30 strictly correlated electrons in a harmonic dot

In the continuous plane, 30 electrons have the angle-averaged density ρ of oscillator orbitals of unit length. By radial nodes and angular momentum, the occupations are 1 in (0, 0), 2 in (0, 1), 1 in (1, 0), 2 in (0, 2), 2 in (1, 1), 2 in (0, 3), 1 in (2, 0), 2 in (1, 2), 2 in (0, 4), 2 in (2, 1), 2 in (1, 3), 2 in (0, 5), 1 in (3, 0), 2 in (2, 2), 2 in (1, 4), 2 in (0, 6) and 2 in (3, 1). Pairs at distance d repel with w = 1/d. V is the least mean repulsion of any plan, a joint distribution of the 30 positions with density ρ.

Bounds on V and on integrals are rounded outwards (lower ones down, upper ones up), and percentages come from the printed numbers unless stated otherwise. The tangent's constant term is rounded down.

For a closed-form bound, project each position stereographically to a unit vector X in three dimensions, with r = 1.7 on the equator. Then 1/d = cc′/|X − X′| for c² = 3.4/(2.89 + r²). By its tangent in |X − X′|² near 1.45², 1/|X − X′| is at least 0.7064 + 0.328 X·X′. The pair sums are squares of Σc and ΣcX less self-terms, and a mean square is at least the squared mean. With ∫ρc ≥ 21.19, ∫ρc² ≤ 15.85 and |∫ρcX| ≥ 0.05, this gives V ≥ ½[0.7064(21.19² − 15.85) + 0.328(0.05² − 15.85)] ≥ 150.

Upper bounds. The mean number N(r) within r is 1, 2, … at r = 0.487, 0.692, 0.860, 1.01, 1.14, 1.26, 1.37, 1.47, 1.57, 1.67, 1.76, 1.85, 1.94, 2.03, 2.12, 2.20, 2.29, 2.38, 2.46, 2.55, 2.64, 2.73, 2.83, 2.92, 3.03, 3.14, 3.27, 3.42, 3.65. Cut ρ into 3000 thin annuli of equal weight, deal them into 100 equally likely configurations, optimize each one's angles and rotate it at random. Placing electrons at N(r) = t, 1 + t, 2 + t, … for 0 < t < 1 gives V ≤ 185.553, the zigzag t, 2 − t, 2 + t, 4 − t, 4 + t, … gives 185.469, and annealing the deal gives 185.254 (26 s).

Lower bounds. Suppose w ≥ g = u(r) + u(r′) + Σ_{l≤L} K_l(r, r′) cos lθ at all radii and mutual angles θ, where each kernel K_l is positive semidefinite. Summed over all pairs and self-pairs, its term is a sum of squared multipole moments, which average at least those of ρ (zero for l > 0). So V ≥ 29∫ρu + ½∬ρρK₀ − ½Σ∫ρK_l(r, r). A semidefinite program finds g in 22 radial splines, and interval arithmetic checks it everywhere, lowering it slightly where needed. Gaps to the best plan are relative to its repulsion:
L | unknowns | V ≥ | gap | time | g at r = r′ = 2.1
0 | 253 | 116.383 | 37% | 5 s | 0.238
1 | 506 | 152.355 | 18% | 9 s | 0.337 + 0.161 cos θ
2 | 759 | 167.875 | 9.4% | 10 s | 0.396 + 0.246 cos θ + 0.088 cos 2θ
3 | 1012 | 175.715 | 5.1% | 13 s | 0.437 + 0.306 cos θ + 0.138 cos 2θ + 0.053 cos 3θ
4 | 1265 | 179.967 | 2.9% | 16 s | 0.467 + 0.356 cos θ + 0.179 cos 2θ + 0.088 cos 3θ + 0.035 cos 4θ
6 | 1771 | 183.680 | 0.85% | 20 s | 0.509 + 0.424 cos θ + 0.239 cos 2θ + 0.138 cos 3θ + 0.077 cos 4θ + 0.039 cos 5θ + 0.014 cos 6θ
8 | 2277 | 184.790 | 0.25% | 27 s | 0.532 + 0.465 cos θ + 0.274 cos 2θ + 0.169 cos 3θ + 0.104 cos 4θ + 0.061 cos 5θ + 0.033 cos 6θ + 0.015 cos 7θ + 0.006 cos 8θ
12 | 3289 | 185.100 | 0.083% | 62 s | 0.545 + 0.488 cos θ + 0.295 cos 2θ + 0.188 cos 3θ + 0.120 cos 4θ + 0.075 cos 5θ + 0.045 cos 6θ + 0.025 cos 7θ + 0.013 cos 8θ + 0.006 cos 9θ + 0.002 cos 10θ + 0.001 cos 11θ
Terms of g under 0.0005 in size are left out.

So 185.100 ≤ V ≤ 185.254. What follows is uncertified. In the best plan, multipole fluctuations account for 2% of the unrounded gap (l = 1), 3% (l = 2), 3% (l = 3), 3% (l = 5) and 3% (l = 7). The rest is any other l, w − g on the plan's pairs, and discretization.

The bound's derivative approximates the Kantorovich potential v = δV/δρ; a trap −v would balance the repulsion. The last three columns are averages over the best plan, for an electron at r and for the count within r:
r | N(r) | ρ | v − v(4.1) | r² × outward force | distance to nearest neighbour | count's variance
0.22 | 0.20 | 1.3 | 9.74 | 0.02 | 0.90 | 0.2
0.38 | 0.60 | 1.4 | 9.63 | 0.14 | 0.89 | 0.2
0.98 | 3.80 | 1.1 | 8.79 | 1.80 | 0.92 | 0.2
1.4 | 7.31 | 1.1 | 7.88 | 4.74 | 0.97 | 0.5
1.7 | 10.37 | 0.99 | 7.09 | 8.13 | 1.0 | 1.3
2 | 13.66 | 0.90 | 6.20 | 12.45 | 1.0 | 1.0
2.3 | 17.10 | 0.80 | 5.23 | 17.75 | 1.1 | 0.9
2.5 | 19.41 | 0.73 | 4.55 | 21.58 | 1.1 | 1.1
2.8 | 22.72 | 0.60 | 3.52 | 26.78 | 1.1 | 0.8
3.2 | 26.49 | 0.39 | 2.22 | 30.81 | 1.3 | 0.5
3.8 | 29.42 | 0.092 | 0.627 | 32.87 | 1.6 | 0.3
4.1 | 29.84 | 0.029 | 0 | 32.91 | 1.8 | 0.1

How closely the rounded series for g follow w at r = r′ = 2.1:
θ | w | L = 1 | L = 2 | L = 4 | L = 12
15° | 1.824 | 0.493 | 0.710 | 1.046 | 1.464
30° | 0.920 | 0.476 | 0.653 | 0.847 | 0.919
45° | 0.622 | 0.451 | 0.570 | 0.622 | 0.618
60° | 0.476 | 0.418 | 0.475 | 0.450 | 0.476
75° | 0.391 | 0.379 | 0.383 | 0.359 | 0.390
90° | 0.337 | 0.337 | 0.308 | 0.323 | 0.336
105° | 0.300 | 0.295 | 0.256 | 0.300 | 0.299
120° | 0.275 | 0.257 | 0.229 | 0.270 | 0.275
150° | 0.246 | 0.198 | 0.227 | 0.231 | 0.245
180° | 0.238 | 0.176 | 0.238 | 0.237 | 0.237

Each program's dual is a relaxed pair distribution. In any plan 30 + 2⟨Σ_{i<j} cos lθ⟩ is a mean square, but these distributions need to keep it nonnegative only for l ≤ L:
l | L = 1 | L = 2 | L = 4 | L = 12 | plan
1 | 0.1 | 0.1 | 0.2 | 0.1 | 0.1
2 | −831 | 0.5 | 0.5 | 1.2 | 1.3
3 | 115 | −814 | 2.9 | 1.3 | 0.7
4 | 873 | 132 | 2.3 | 1.0 | 2.0
5 | −109 | 91 | −731 | 7 | 5
6 | −783 | 830 | 157 | 10 | 9